The spinless Salpeter equation for a particle of mass 1 in an inverse square root

In the continuum in three dimensions (ħ = c = 1), H = √(p² + 1) + V(r), with V = −1.2/√r. Bound the lowest level E for ℓ = 0, 1 and 3. Gaps are relative to the binding energy below 1.

Bounds are rounded outwards (lower ones down, upper ones up). Gaps and other percentages come from the printed numbers.

Two local substitutes for the root give lower bounds. One is Herbst's inequality, which in the sector ℓ is |p| ≥ C/r with C = 2Γ(ℓ/2 + 1)²/Γ(ℓ/2 + ½)². It's applied after √(p² + 1) ≥ s|p| + √(1 − s²) for any s in [0, 1]. The other uses that the square root is operator monotone: for any φ(r), 1 + p² ≥ M = 1 + φ′ + (2ℓ + 2)φ/r − φ², so H ≥ V + √M if M ≥ 0. From above, the root lies below each tangent (1 + p² + μ²)/(2μ), which gives a Schrödinger operator, and Ritz's method can take it exactly in momentum space. All bounds are proved in interval arithmetic. Brackets show the gap to the best bound on the other side.

For ℓ = 0, where the binding energy is about 0.771 (uncertified):
- With C = 2/π and s = 0.73, V + 0.73C/r ≥ −0.7747, with its minimum at r ≈ 0.60, and the mass adds about 0.6834, so E ≥ −0.092 (42%).
- φ = 0.85 gives M = 1.7/r + 0.2775 and E ≥ 0.206 (3.0%), tightest at r ≈ 1.1.
- φ = 0.905 − 0.13/(1 + r) gives M = 1.81/r + 0.180975 − 0.26/(r(1 + r)) + 0.2353/(1 + r) + 0.1131/(1 + r)² and E ≥ 0.216 (1.7%), tightest at r ≈ 1.8.
- The best φ solves a Klein–Gordon problem: a validated node count shows 1 + p² ≥ max(0.216 − V, 0)², so E ≥ 0.216 (1.7%).
- The nonrelativistic tangent μ = 1 adds 1 to the level of p²/2 + V, at most −0.7037, so E ≤ 0.297 (11%).
- The tangent μ = 1.29 adds about 1.0326 to the level of p²/2.58 + V, at most −0.7661, so E ≤ 0.267 (6.6%).
- The radial function e^(−0.97r) has ⟨V⟩ = −9√194 √π/200 ≈ −1.1109 and ⟨p²⟩ = 0.9409, so Jensen's inequality would put its kinetic term below 1.3932. Its momentum density, ∝ p²/(p² + 0.9409)⁴, gives about 1.3408, so E ≤ 0.230 (1.8%).
- Polynomials of 4, 6 and 8 terms times e^(−2r) give E ≤ 0.23179, 0.22901 and 0.22886 (2.5 s).
So 0.216 ≤ E ≤ 0.22886, a gap of 1.7%. The last Ritz step gained 1.2% of that.

For ℓ = 1, where the binding energy is about 0.482 (uncertified):
- With C = π/2 and s = 0.58, V + 0.58C/r ≥ −0.3952, with its minimum at r ≈ 2.3, and the mass adds about 0.8146, so E ≥ 0.419 (21%).
- φ = 0.63 gives M = 2.52/r + 0.6031 and E ≥ 0.5084 (2.0%), tightest at r ≈ 3.1.
- φ = 0.46 + 0.261r/(2 + r) gives M = 1.84/r + 0.7884 + 1.305/(2 + r) − 0.24012r/(2 + r) − 0.261r/(2 + r)² − 0.068121r²/(2 + r)² and E ≥ 0.5164 (0.33%), tightest at r ≈ 3.8.
- The best φ gives E ≥ 0.51703 (0.20%).
- The nonrelativistic tangent μ = 1 adds 1 to the level of p²/2 + V, at most −0.460480, so E ≤ 0.53952 (4.7%).
- The tangent μ = 1.18 adds about 1.013729 to the level of p²/2.36 + V, at most −0.486599, so E ≤ 0.52713 (2.1%).
- The radial function r e^(−0.67r) has ⟨V⟩ = −21√134 √π/640 ≈ −0.673235 and ⟨p²⟩ = 0.4489, so Jensen's inequality would put its kinetic term below 1.203703. Its momentum density, ∝ p⁴/(p² + 0.4489)⁶, gives about 1.191284, so E ≤ 0.51805 (0.21%).
- Polynomials of 4, 6 and 8 terms times r e^(−r) give E ≤ 0.5180335, 0.5180045 and 0.5180041 (1.8 s).
So 0.51703 ≤ E ≤ 0.5180041, a gap of 0.20%. The last Ritz step gained under 0.1% of that.

For ℓ = 3, where the binding energy is about 0.303 (uncertified):
- With C = 9π/8 and s = 0.46, V + 0.46C/r ≥ −0.2215, with its minimum at r ≈ 7.3, and the mass adds about 0.8879, so E ≥ 0.666 (10%).
- φ = 0.48 gives M = 3.84/r + 0.7696 and E ≥ 0.6935 (1.3%), tightest at r ≈ 8.3.
- φ = 0.624 − 2.74/(10 + r) gives M = 4.992/r + 0.610624 − 21.92/(r(10 + r)) + 3.41952/(10 + r) − 4.7676/(10 + r)² and E ≥ 0.69718 (0.069%), tightest at r ≈ 7.4 and 16.
- The best φ gives E ≥ 0.697323 (0.022%).
- The nonrelativistic tangent μ = 1 adds 1 to the level of p²/2 + V, at most −0.2956298, so E ≤ 0.704371 (2.3%).
- The tangent μ = 1.11 adds about 1.0054505 to the level of p²/2.22 + V, at most −0.3060947, so E ≤ 0.699356 (0.67%).
- The radial function r³ e^(−0.49r) has ⟨V⟩ ≈ −0.4134927 and ⟨p²⟩ = 0.2401, so Jensen's inequality would put its kinetic term below 1.1135978. Its momentum density, ∝ p⁸/(p² + 0.2401)¹⁰, gives about 1.1110333, so E ≤ 0.697541 (0.072%).
- Polynomials of 4, 6 and 8 terms times r³ e^(−0.5r) give E ≤ 0.69738958, 0.69738948 and 0.69738947 (2.9 s).
So 0.697323 ≤ E ≤ 0.69738947, a gap of 0.022%. The last Ritz step gained under 0.1% of that.

The step from ℓ = 0 to ℓ = 1 is therefore between 0.288 and 0.303.